Free energy of a lattice gas with plaquette interactions

Each site of the infinite square lattice is empty (0) or occupied (1). Every 2×2 block has Boltzmann weight 1 with one particle or four particles; 2 with just an adjacent pair or just a diagonal pair; and is otherwise forbidden. Bound κ = lim Z^(1/N), where Z sums these weights on a rectangle of N sites with free boundaries. The free energy per site is −kT ln κ.

Bounds are rounded outwards (lower ones down, upper ones up), and the gaps between them come from the printed numbers.

Let λₙ and μₙ be the growth factors of Z per row on an open strip and on a cylinder, with rows of n sites. Building Z column by column instead uses a matrix S that is symmetric, because the weights are mirror symmetric. Rayleigh's principle for S, with half of a strip as trial vector, gives κ^(n−m) ≥ λₙ/λₘ for odd m < n, and tr Sⁿ gives κⁿ ≤ μₙ for even n (Calkin–Wilf).

Each growth factor is the top eigenvalue of a transfer matrix T. Rows equivalent under spatial symmetry form one class, as do those joined by a slash, which continue alike. Entry (i, j) sums the weights of all rows of class j that can follow one of class i. Rows that are forbidden, or that nothing can follow, are left out.

Strip of 1, on 0, 1: T = [1 1; 1 1], so λ₁ = 2.
Strip of 2, on 00, 01, 11: T = [0 2 2; 1 4 0; 2 0 1] has the characteristic factor x³ − 5x² − 2x + 18, so λ₂ ≈ 4.5780.
Cylinder of 2, joined both ways round, on 00, 01, 11: T = [0 2 4; 1 8 0; 4 0 1] has the characteristic factor x³ − 9x² − 10x + 130, so μ₂ ≈ 8.3257.
Strip of 3, on 000, 001, 010/101, 011, 111: T = [0 0 2 4 4; 0 1 4 4 0; 1 4 8 0 0; 2 4 0 2 0; 4 0 0 0 1] maps (12, 18, 32, 11, 5) to (128, 190, 340, 118, 53), so 190/18 ≤ λ₃ ≤ 118/11. Numerically, λ₃ ≈ 10.620.
Cylinder of 3, on 000, 001, 011, 111: T = [0 0 6 8; 0 4 8 0; 2 8 4 0; 8 0 0 1] maps (34, 38, 42, 23) to (436, 488, 540, 295), so 436/34 ≤ μ₃ ≤ 540/42. Numerically, μ₃ ≈ 12.847.
Strip of 4, on 0000, 0001, 0010, 0011, 0101, 0110, 0111, 1001, 1011, 1111: T = [0 0 0 0 2 2 8 0 4 8; 0 0 1 2 4 4 8 0 4 0; 0 1 2 4 8 0 0 2 8 0; 0 2 4 8 0 0 0 0 2 0; 1 4 8 0 16 0 0 4 0 0; 2 8 0 0 0 4 0 8 0 0; 4 8 0 0 0 0 2 0 0 0; 0 0 4 0 8 8 0 0 0 0; 2 4 8 2 0 0 0 0 4 0; 8 0 0 0 0 0 0 0 0 1] maps (6, 9, 14, 5, 24, 9, 4, 13, 8, 2) to (146, 220, 339, 130, 590, 224, 104, 320, 202, 50), so 339/14 ≤ λ₄ ≤ 104/4. Numerically, λ₄ ≈ 24.615.
Cylinder of 4, on 0000, 0001, 0011, 0101, 0111, 1111: T = [0 0 0 2 16 16; 0 1 8 8 16 0; 0 8 16 0 0 0; 1 16 0 32 0 0; 4 16 0 0 4 0; 16 0 0 0 0 1] maps (18, 37, 14, 113, 20, 8) to (674, 1373, 520, 4226, 744, 296), so 296/8 ≤ μ₄ ≤ 674/18. Numerically, μ₄ ≈ 37.336.
Cylinder of 6, on 000000, 000001, 000011, 000101, 000111, 001001, 001011, 001111, 010101, 010111, 011011, 011111, 111111: T = [0 0 0 0 0 0 0 0 2 24 12 96 64; 0 0 0 1 4 0 16 32 8 48 16 64 0; 0 0 4 8 32 0 32 64 0 0 8 0 0; 0 1 8 12 16 4 64 0 32 64 0 0 0; 0 4 32 16 64 0 0 0 0 4 0 0 0; 0 0 0 8 0 8 64 0 32 0 64 0 0; 0 8 16 32 0 16 72 0 0 0 0 0 0; 0 32 64 0 0 0 0 0 0 0 0 0 0; 1 24 0 96 0 48 0 0 128 0 0 0 0; 4 48 0 64 4 0 0 0 0 16 0 0 0; 4 32 16 0 0 64 0 0 0 0 16 0 0; 16 64 0 0 0 0 0 0 0 0 0 4 0; 64 0 0 0 0 0 0 0 0 0 0 0 1] maps (28, 48, 27, 102, 25, 96, 51, 18, 293, 55, 50, 20, 10) to (5066, 8658, 4908, 18432, 4508, 17424, 9288, 3264, 53084, 9924, 9024, 3600, 1802), so 3600/20 ≤ μ₆ ≤ 9288/51. Numerically, μ₆ ≈ 181.11.

Each eigenvalue lies between a Rayleigh quotient and the largest ratio (Tv)ᵢ/vᵢ of a positive vector (Collatz–Wielandt), and what follows uses those enclosures unrounded, or the exact values. The table skips some odd n, takes the best m, and gives the least gap so far in ln κ over the estimated entropy, Δ ≈ 0.32 per site.
n | m | κ ≥ | κ ≤ | gap/Δ | time
2 | 1 | 2.2890 | 2.8855 | 72% | <0.01 s
3 | 1 | 2.3043 | – | 70% | <0.01 s
4 | 3 | 2.3177 | 2.4720 | 20% | <0.01 s
5 | 3 | 2.3253 | – | 19% | <0.01 s
6 | 5 | 2.3314 | 2.3787 | 6.3% | <0.01 s
8 | 7 | 2.3373 | 2.3524 | 2.0% | <0.01 s
10 | 9 | 2.3398 | 2.3450 | 0.69% | 0.02 s
12 | 11 | 2.3408 | 2.3427 | 0.25% | 0.06 s
14 | 13 | 2.34123 | 2.34193 | 0.093% | 0.3 s
16 | 15 | 2.34140 | 2.34168 | 0.037% | 1 s

Parity matters here: μ₅^(1/5) = 2.3330 is below κ. The trial vector may also weight the states 0, 1 along each side of the strip: (8, 7) lifts √(λ₃/λ₁) from 2.3043 to 2.3072, and (8, 7) lifts √(λ₅/λ₃) from 2.3253 to 2.3267.

Altogether 0.85074 ≤ ln κ ≤ 0.85087. With all weights raised to the powers 1 ∓ 0.05, μ₁₆ gives κ ≤ 2.28071 and κ ≤ 2.40510. As ln κ is convex in that power, chords to κ ≥ 2.34140 bound its slope, the mean log weight per site: 0.525 ≤ ⟨ln w⟩ ≤ 0.537. So the entropy has 0.313 ≤ ln κ − ⟨ln w⟩ ≤ 0.326.